Two-sided bounds on the ionization energies of peroxynitrous acid

Peroxynitrous acid, HNO₃, has the SMILES OON=O, whose order numbers its heavy atoms. The conformer taken has these (x, y, z) in Å: O1 (−0.18, −0.06, 1.33), O2 (−0.10, 0.59, 0.06), N3 (−0.23, −0.46, −0.95), O4 (−0.25, 0.04, −2.01), H on O1 (0.77, −0.11, 1.57). Ĥ is the Coulomb Hamiltonian of 8 electrons (24 more are frozen) in 8 orbitals: 13a² 14a² 15a² 16a² of Hartree–Fock (RHF) in cc-pVDZ, and the span of their 4 most occupied MP2 natural virtuals. Its rounded integrals define a finite-basis problem, not the continuum one. Energies are in eV, with totals counted from E(RHF) = −279.413 Eh. The Fock levels are 13a −16.63 (42% on O1), 14a −15.19 (70% on O1), 15a −13.93 (62% on O2), 16a −12.41 (35% on O4), 17a 11.27 (37% on O2), 18a 12.04, 19a 12.88 (43% on O2) and 20a 30.54. Percentages are uncertified weights of orbitals on atoms and, below, of vectors in excitations i → a of the RHF determinant (only the largest are listed).

ψ is the lowest of 1764 ¹A states (in C₁). Bound the vertical ionization energies I₁ ≤ I₂ ≤ …, counted within each symmetry, to ²A states of HNO₃⁺ in the same orbitals, with trial spaces of up to n + 1 holes and n particles (1h, 2h1p, …) and sharp floors under higher levels. Bounds are rounded outwards. Widths are taken from the printed bounds; other table entries, intermediate steps and diagnostics use unrounded values.

As exceptions, the intervals for I + ε and comparisons between bounds come from the printed numbers. In the tables, the Ritz value θ₁ is an upper bound, and so is rounded up.

A converged Temple bound fixes ψ's energy at −2.0775. Counted from there, Ritz values θ_j are upper bounds on I_j. Let W be the Gram matrix of their residuals, with W₁₁ = σ₁². Let β_m be level m + 1, rounded down after an untimed diagonalization and proved by a Cholesky factorization, so that I_(m+1) ≥ β_m. If θ_m < β_m, the eigenvalues of the m×m matrix θ_j δ_jk − W_jk/√((β_m − θ_j)(β_m − θ_k)) are lower bounds on I₁ to I_m (Lehmann; Temple for m = 1).

²A has 2352 states, beginning with 86% 16a hole, 90% 15a hole, 80% 14a hole and 89% 13a hole, and β₁ = 13.21, β₂ = 14.13 and β₃ = 16.23. The bare 16a hole has θ = 12.410 + 2.078, and 22% of its variance is from 2h1p terms; its largest part is 5.8% 14a² 16a → 20a². At 4h3p, θ₁ = 12.062, θ₂ = 13.245, W₁₁ = 2.951, W₂₂ = 2.931 and |W₁₂| = 0.01277. Temple gives I₁ ≥ 12.062 − 2.951/(13.21 − 12.062) ≈ 9.49. For m = 2 the diagonal is 12.062 − 2.951/2.068 = 10.64 and 13.245 − 2.931/0.885 = 9.93, and the coupling 0.01277/√(2.068×0.885) = 0.00944, so I₁ ≥ 9.93 and I₂ ≥ 10.63.
space | size | ms | θ₁ | σ₁ | I₁ ≥ (m = 1) | I₁ ≥ (m = 2) | I₁ ≥ (m = 3) | I₂ without β₁ | I₃ without β₂
1h | 4 | 10 | 14.49 | 9.96 | – | – | – | ≤ 16.01 | ≤ 17.27
2h1p | 68 | 10 | 13.45 | 8.20 | – | – | −109 | [−27.97, 14.62] | [−10.37, 15.67]
3h2p | 412 | 19 | 12.14 | 2.77 | 4.98 | 3.36 | 8.27 | [10.57, 13.33] | [10.90, 14.29]
4h3p | 1176 | 160 | 12.07 | 1.72 | 9.49 | 9.93 | 11.35 | [12.25, 13.25] | [12.64, 14.18]
5h4p | 1940 | 760 | 12.028 | 0.355 | 11.921 | 11.967 | 11.997 | [13.176, 13.212] | [14.02, 14.15]
6h5p | 2284 | 1200 | 12.0268 | 0.155 | 12.0066 | 12.0154 | 12.0211 | [13.2025, 13.2112] | [14.128, 14.140]
At 4h3p, m = 3 is 3.6 times as tight as Temple.

The best bounds, including those from β, compare with Koopmans' theorem (ε is the Fock level, as rounded) as follows, for the distinct tabulated levels enclosed to within 2 eV:
state | largest part | I | width/I | Koopmans' −ε | I + ε
1 ²A | 86% 16a hole | [12.0211, 12.0268] | 0.047% | 12.41 | [−0.3889, −0.3832]
2 ²A | 90% 15a hole | [13.21, 13.2112] | 0.0091% | 13.93 | [−0.7200, −0.7188]
3 ²A | 80% 14a hole | [14.13, 14.140] | 0.071% | 15.19 | [−1.060, −1.050]